Lowest level of a dodecomino with free and hard walls

· A B · ·
· C D E F
· G H I ·
J K L · ·

In the union of these 12 unit squares, a particle has the energy ∫|∇ψ|² + ∮αψ², so that ∂ψ/∂n + αψ = 0 on the boundary. Here α = ∞ (hard, ψ = 0) along the left of J and the right of I; and α = 0 (free, or Neumann) on every other wall. Bound the lowest eigenvalue λ, in the continuum. How does λ respond to a change of one wall?

Bounds are rounded outwards (lower ones down, upper ones up). Gaps come from the printed bounds.

Along a straight run of squares, the energy per unit probability is at least the lowest level of an interval with the same length and end coefficients.

direction | runs | length | α at the ends | level ≥
along x | AB | 2 | 0, 0 | 0
along x | CDEF | 4 | 0, 0 | 0
along x | GHI, JKL | 3 | 0, ∞ | 0.274
along y | ACGK, BDHL | 4 | 0, 0 | 0
along y | EI | 2 | 0, 0 | 0
along y | F, J | 1 | 0, 0 | 0

No square's two runs are cheaper than A's, so slicing gives only λ ≥ 0.

From above, try a piecewise bilinear ψ with these corner values:

 · 20 19 18  ·  ·
 · 19 18 13  6  3
 · 16 15 10  0  4
 0 10 13 10  0  ·
 0  8 12 13  ·  ·

Summed over A to L, ∫|∇ψ|² = (12 + 124 + 60 + 204 + 564 + 88 + 118 + 106 + 600 + 496 + 88 + 28)/6 = 1244/3 and ∫ψ² = (13002 + 10462 + 10434 + 7158 + 2172 + 412 + 6616 + 5236 + 1200 + 976 + 4204 + 5194)/36 = 33533/18. So λ ≤ 7464/33533 ≤ 0.2226.

Hersch's method gives each shared edge its own number p, and adds p∫ψ² over that edge to the energy on one side and −p∫ψ² on the other, which changes nothing in total. Each square then separates into intervals with these Robin coefficients at their ends (α at walls), and λ is at least the lowest square's level. The table gives each interval's two coefficients and its ground state, with rounded constants and coordinates measured within the square, and adds up the exact levels, each rounded down.

square | x ends: ground state | y ends: ground state | level ≥
A | (0, 0.05): cos(0.222x) | (0.1, 0): cos(0.311(1−y)) | 0.049 + 0.096 = 0.145
B | (−0.05, 0): cosh(0.225(1−x)) | (0.21, 0): cos(0.443(1−y)) | −0.051 + 0.196 = 0.145
C | (0, 0.09): cos(0.296x) | (0.18, −0.1): cos(0.246y − 0.63) | 0.087 + 0.060 = 0.147
D | (−0.09, 0.34): cos(0.450x + 0.20) | (0.2, −0.21): cosh(0.228y + 1.4) | 0.202 − 0.053 = 0.149
E | (−0.34, −0.15): cosh(0.722(1−x) − 0.21) | (0.87, 0): cos(0.817(1−y)) | −0.522 + 0.667 = 0.145
F | (0.15, 0): cos(0.378(1−x)) | (0, 0): 1 | 0.142
G | (0, 0.03): cos(0.172x) | (0.37, −0.18): cos(0.341y − 0.83) | 0.029 + 0.115 = 0.144
H | (−0.03, 0.51): cos(0.632x + 0.047) | (−0.04, −0.2): cosh(0.502y − 0.080) | 0.399 − 0.252 = 0.147
I | (−0.51, ∞): sin(1.15(1−x)) | (0, −0.87): cosh(1.09y) | 1.333 − 1.191 = 0.142
J | (∞, −0.95): sin(0.385x) | (0, 0): 1 | 0.148
K | (0.95, −0.11): cos(0.755x − 0.90) | (0, −0.37): cosh(0.648y) | 0.569 − 0.421 = 0.148
L | (0.11, 0): cos(0.326(1−x)) | (0, 0.04): cos(0.199y) | 0.106 + 0.039 = 0.145

Hence λ ≥ 0.142, set by F and I. Subdividing tightens this. Each row below uses the optimal p on its grid for the lower bound, and Rayleigh–Ritz with piecewise biquadratic functions for the upper one. Graded parts grow as 1:3:5:… from both ends.

parts per side | numbers p | functions | lower | upper | gap/upper | time
1 | 15 | 61 | 0.146 | 0.196 | 26% | 8 ms
2 equal | 78 | 219 | 0.160 | 0.191 | 16% | 20 ms
4 graded | 348 | 823 | 0.172 | 0.186 | 7.5% | 40 ms
8 graded | 1464 | 3183 | 0.1784 | 0.1837 | 2.9% | 0.1 s
16 graded | 6000 | 12511 | 0.1808 | 0.1829 | 1.1% | 0.8 s

With a single wall changed, the same two methods give these enclosures of λ, for seven of the twelve walls.

wall | α | lower | upper
right of I | ∞ → 0 | 0.04557 | 0.04562
left of J | ∞ → 0 | 0.1017 | 0.1037
right of F | 0 → ∞ | 0.1987 | 0.2000
left of ACG | 0 → ∞ | 0.600 | 0.619
top of AB | 0 → ∞ | 0.4078 | 0.4129
top of J | 0 → ∞ | 0.2173 | 0.2243
bottom of F | 0 → ∞ | 0.2023 | 0.2027